Moments of a positive wave function for a linear rotor in an axial field

(a) A linear rotor has H = L² + V with V = −cos θ − cos²θ, in units of its rotational constant. E₀ is its lowest energy with L_z = 2. Enclose E₀ by the method of Handy and Bessis, with no trial state.
(b) As in (a), with V = −4 cos θ − cos²θ.

Bounds are rounded outwards (lower ones down, upper ones up). Gaps and percentages come from the rounded numbers as printed.

(a) Writing ψ = f(θ) sin²θ e^(2iϕ) turns H into −∇² + V on f, where ∇²f = f″ + 5f′ cot θ, with weight sin⁵θ, and V gains the constant 6. With c = cos θ ∈ [−1, 1] and the constant 6 included, V = −c² − c + 6.

The lowest eigenfunction f is positive, so μₙ = (cⁿ e^c, f) are moments of a positive measure; set μ₀ = 1. Moving H onto the test function gives Eμₙ = (H(cⁿ e^c), f), which fixes each next moment.

Eμ₀ = 5μ₀ + 5μ₁ gives μ₁ = (E − 5)/5. As c + 1 ≥ 0, μ₀ + μ₁ ≥ 0, that is E ≥ 0. As 1 − c ≥ 0, μ₀ − μ₁ ≥ 0, that is E ≤ 10.

Eμ₁ = −2μ₀ + 11μ₁ + 7μ₂ gives μ₂ = (E² − 16E + 65)/35. As (c + 1)(1 − c) ≥ 0, μ₀ − μ₂ ≥ 0, that is −E² + 16E − 30 ≥ 0. Its real zeros are near 2.169 and 13.8. It is negative on [0, 2.1], so E₀ > 2.1. By Cauchy–Schwarz, μ₀μ₂ − μ₁² ≥ 0, that is −E² − 5E + 75 ≥ 0. Its real zeros are near −11.5 and 6.5139. It is negative on [6.52, 10], so E₀ < 6.52.

Eμ₂ = −2μ₀ − 4μ₁ + 19μ₂ + 9μ₃ gives μ₃ = (E³ − 35E² + 397E − 1305)/315. By Cauchy–Schwarz with weight 1 + c, (μ₀ + μ₁)(μ₂ + μ₃) − (μ₁ + μ₂)² ≥ 0, that is −E⁴ − 10E³ + 251E² − 90E − 4050 ≥ 0. Its real zeros are near −21.5, −3.68, 5.0858 and 10.1. It is negative on [2.1, 5.08], so E₀ > 5.08. By Cauchy–Schwarz with weight 1 − c, (μ₀ − μ₁)(μ₂ − μ₃) − (μ₁ − μ₂)² ≥ 0, that is −E⁴ + 18E³ + 153E² − 4850E + 21150 ≥ 0. Its real zeros are near −15.9 and 6.0784. It is negative on [6.08, 6.52], so E₀ < 6.08.

Eμ₃ = −6μ₁ − 6μ₂ + 29μ₃ + 11μ₄ gives μ₄ = (E⁴ − 64E³ + 1466E² − 13304E + 39465)/3465. By Cauchy–Schwarz with weight 1 − c², (μ₀ − μ₂)(μ₂ − μ₄) − (μ₁ − μ₃)² ≥ 0, that is −E⁶ + 25E⁵ + 483E⁴ − 20324E³ + 182312E² − 323100E − 931500 ≥ 0. Its real zeros are near −27.8, −1.47, 5.6467 and 10.4. It is negative on [5.08, 5.64], so E₀ > 5.64. By Cauchy–Schwarz with weight c², μ₂μ₄ − μ₃² ≥ 0, that is −E⁶ + 25E⁵ + 393E⁴ − 16940E³ + 195011E² − 1033965E + 2176875 ≥ 0. Its real zeros are near −26.5, 5.87817, 12.2 and 22.4. It is negative on [5.879, 6.08], so E₀ < 5.879.

So 5.640 ≤ E₀ ≤ 5.879, a gap of 3.1% of the height above the bottom of the well (7.83). Numerically (uncertified) E₀ ≈ 5.8299. On the same scale the lower bounds 0.000, 2.100, 5.080 and 5.640 miss it by 74%, 48%, 9.6% and 2.4%, and the upper bounds 10.000, 6.520, 6.080 and 5.879 by 53%, 8.8%, 3.2% and 0.63%.

(b) With c = cos θ ∈ [−1, 1] and the constant 6 included, V = −c² − 4c + 6.

Eμ₀ = 5μ₀ + 2μ₁ gives μ₁ = (E − 5)/2. As c + 1 ≥ 0, μ₀ + μ₁ ≥ 0, that is E ≥ 3. As 1 − c ≥ 0, μ₀ − μ₁ ≥ 0, that is E ≤ 7.

Eμ₁ = −2μ₀ + 11μ₁ + 4μ₂ gives μ₂ = (E² − 16E + 59)/8. As (c + 1)(1 − c) ≥ 0, μ₀ − μ₂ ≥ 0, that is −E² + 16E − 51 ≥ 0. Its real zeros are near 4.394 and 11.6. It is negative on [3, 4.3], so E₀ > 4.3. By Cauchy–Schwarz, μ₀μ₂ − μ₁² ≥ 0, that is −E² + 4E + 9 ≥ 0. Its real zeros are near −1.61 and 5.6056. It is negative on [5.61, 7], so E₀ < 5.61.

Eμ₂ = −2μ₀ − 4μ₁ + 19μ₂ + 6μ₃ gives μ₃ = (E³ − 35E² + 379E − 1185)/48. By Cauchy–Schwarz with weight 1 + c, (μ₀ + μ₁)(μ₂ + μ₃) − (μ₁ + μ₂)² ≥ 0, that is −E⁴ + 8E³ + 74E² − 552E + 423 ≥ 0. Its real zeros are near −8.63, 0.879, 5.37014 and 10.4. It is negative on [4.3, 5.37], so E₀ > 5.37. By Cauchy–Schwarz with weight 1 − c, (μ₀ − μ₁)(μ₂ − μ₃) − (μ₁ − μ₂)² ≥ 0, that is −E⁴ + 24E³ − 150E² − 248E + 2823 ≥ 0. Its real zeros are near −3.83 and 5.49854. It is negative on [5.499, 5.61], so E₀ < 5.499.

Eμ₃ = −6μ₁ − 6μ₂ + 29μ₃ + 8μ₄ gives μ₄ = (E⁴ − 64E³ + 1430E² − 12608E + 35769)/384. By Cauchy–Schwarz with weight 1 − c², (μ₀ − μ₂)(μ₂ − μ₄) − (μ₁ − μ₃)² ≥ 0, that is −E⁶ + 40E⁵ − 369E⁴ − 3728E³ + 76277E² − 367896E + 502461 ≥ 0. Its real zeros are near −12.4, 2.38, 5.44652 and 10.8. It is negative on [5.37, 5.446], so E₀ > 5.446. By Cauchy–Schwarz with weight c², μ₂μ₄ − μ₃² ≥ 0, that is −E⁶ + 40E⁵ − 393E⁴ − 2192E³ + 59237E² − 355608E + 714213 ≥ 0. Its real zeros are near −11.2, 5.466776, 11.9 and 21.2. It is negative on [5.4668, 5.499], so E₀ < 5.4668.

So 5.4460 ≤ E₀ ≤ 5.4668, a gap of 0.20% of the height above the bottom of the well (10.5). Numerically (uncertified) E₀ ≈ 5.46245. On the same scale the lower bounds 3.0000, 4.3000, 5.3700 and 5.4460 miss it by 23%, 11%, 0.88% and 0.16%, and the upper bounds 7.0000, 5.6100, 5.4990 and 5.4668 by 15%, 1.4%, 0.35% and 0.041%.